An electron and two charges in a hard spheroid

Let r₁ and r₂ be the distances from z = −1.5 and z = 1.5 on the axis. An electron is kept to r₁ + r₂ < 9, with ψ = 0 on the boundary and H = −½∇² + 1/r₁ − 1/r₂, in effective atomic units. Enclose E, the lowest level with L_z = 0, in the 3D continuum.

Bounds are rounded outwards (lower ones down, upper ones up), as are the least and greatest ratios before they are added. Gaps come from the printed numbers.

Removing the wall and the repulsion gives E ≥ −1/2.

With ξ, η = (r₁ ± r₂)/3 and ψ = f(ξ)g(η), 2r₁r₂(H − ε)ψ/ψ = α(ξ) + β(η), where
  αf = (1 − ξ²)f″ − 2ξf′ − 4.5εξ²f,
  βg = (η² − 1)g″ + 2ηg′ + (4.5εη² − 6η)g.
For positive f and g that vanish at the wall, min α + min β ≥ 0 proves E ≥ ε, and max α + max β ≤ 0 proves E ≤ ε, since (H − ε)ψ/ψ then has one sign (Barta). Put ξ = 1 + 2t in f and η = 1 − 2t in g, with derivatives in t from now on. When a quotient's numerator and denominator are expanded in t^j(1 − t)^(n − j), it is a weighted mean of the ratios of their coefficients.

At ε = −0.3:
  αf = −(t + t²)f″ − (1 + 2t)f′ + (1.35 + 5.4t + 5.4t²)f, and a finite α needs f″(1) = −(3/2)f′(1),
  f = (1 − t)(17 − 31t + 28t² − 12t³ + 2t⁴) = 17 − 48t + 59t² − 40t³ + 14t⁴ − 2t⁵,
  α = (70.95 − 42.05t − 123.8t² + 137.6t³ + 29.1t⁴ − 54t⁵ + 10.8t⁶)/(17 − 31t + 28t² − 12t³ + 2t⁴),
  with ratios 70.95/17 ≈ 4.174, 383.65/71 ≈ 5.404, 730.2/128 ≈ 5.705, 640.9/130 ≈ 4.930, 342.85/79 ≈ 4.340, 137.25/27 ≈ 5.083, 28.6/4 ≈ 7.150.
  βg = −(t − t²)g″ − (1 − 2t)g′ − (7.35 − 17.4t + 5.4t²)g,
  g = 93 − 301t + 417t² − 313t³ + 127t⁴ − 22t⁵,
  β = (−382.55 + 1560.55t − 3485.55t² + 5393.75t³ − 5541.45t⁴ + 3401.7t⁵ − 1068.6t⁶ + 118.8t⁷)/(93 − 301t + 417t² − 313t³ + 127t⁴ − 22t⁵),
  with ratios −382.55/93 ≈ −4.113, −1117.3/350 ≈ −3.192, −2155.8/564 ≈ −3.822, −2015/512 ≈ −3.936, −1000.2/280 ≈ −3.572, −340.95/89 ≈ −3.831, −56.85/15 ≈ −3.790, −3.35/1 ≈ −3.350.
Since 4.17 − 4.12 > 0, E ≥ −0.3.

At ε = 0:
  αf = −(t + t²)f″ − (1 + 2t)f′,
  f = (1 − t)(10 − 11t + 8t² − 4t³ + t⁴) = 10 − 21t + 19t² − 12t³ + 5t⁴ − t⁵,
  α = (21 − 13t − 19t² + 45t³ − 30t⁴)/(10 − 11t + 8t² − 4t³ + t⁴),
  with ratios 21/10 ≈ 2.100, 71/29 ≈ 2.448, 68/35 ≈ 1.943, 52/19 ≈ 2.737, 4/4 ≈ 1.000.
  βg = −(t − t²)g″ − (1 − 2t)g′ − (6 − 12t)g,
  g = 80 − 229t + 270t² − 168t³ + 56t⁴ − 8t⁵,
  β = (−251 + 796t − 1236t² + 1336t³ − 1032t⁴ + 480t⁵ − 96t⁶)/(80 − 229t + 270t² − 168t³ + 56t⁴ − 8t⁵),
  with ratios −251/80 ≈ −3.138, −710/251 ≈ −2.829, −1021/325 ≈ −3.142, −668/222 ≈ −3.009, −245/82 ≈ −2.988, −46/15 ≈ −3.067, −3/1 ≈ −3.000.
Since 2.74 − 2.82 < 0, E ≤ 0.

Polynomials fitted to flatten α and β do better, and are checked exactly. Numerical solutions guide the fits and each ε. The ranges are taken at ε ≈ E, and gaps are relative to the free level's binding 1/2 for charge 1. Degrees 2 and 3 gave no enclosure.
degree | range of α | range of β | lower | upper | relative gap | seconds
4 | 0.81 | 0.30 | −0.42 | −0.05 | 0.74 | 0.2
6 | 0.054 | 0.0047 | −0.154 | −0.141 | 0.026 | 0.2
8 | 0.0023 | 3.0e-5 | −0.14590 | −0.14547 | 8.6e-4 | 0.2
11 | 1.8e-5 | 5.1e-9 | −0.1456594 | −0.1456560 | 6.8e-6 | 0.2
15 | 2.3e-8 | 2.1e-14 | −0.1456576262 | −0.1456576220 | 8.4e-9 | 0.2
α and β approach the separation constants 3.442 and −3.442 (uncertified).

Scaling the wall and both foci together:
focus's z | lower | upper
1.05 | 0.10610 | 0.10611
1.35 | −0.08987 | −0.08986
1.5 | −0.14566 | −0.14565
2.1 | −0.26285 | −0.26284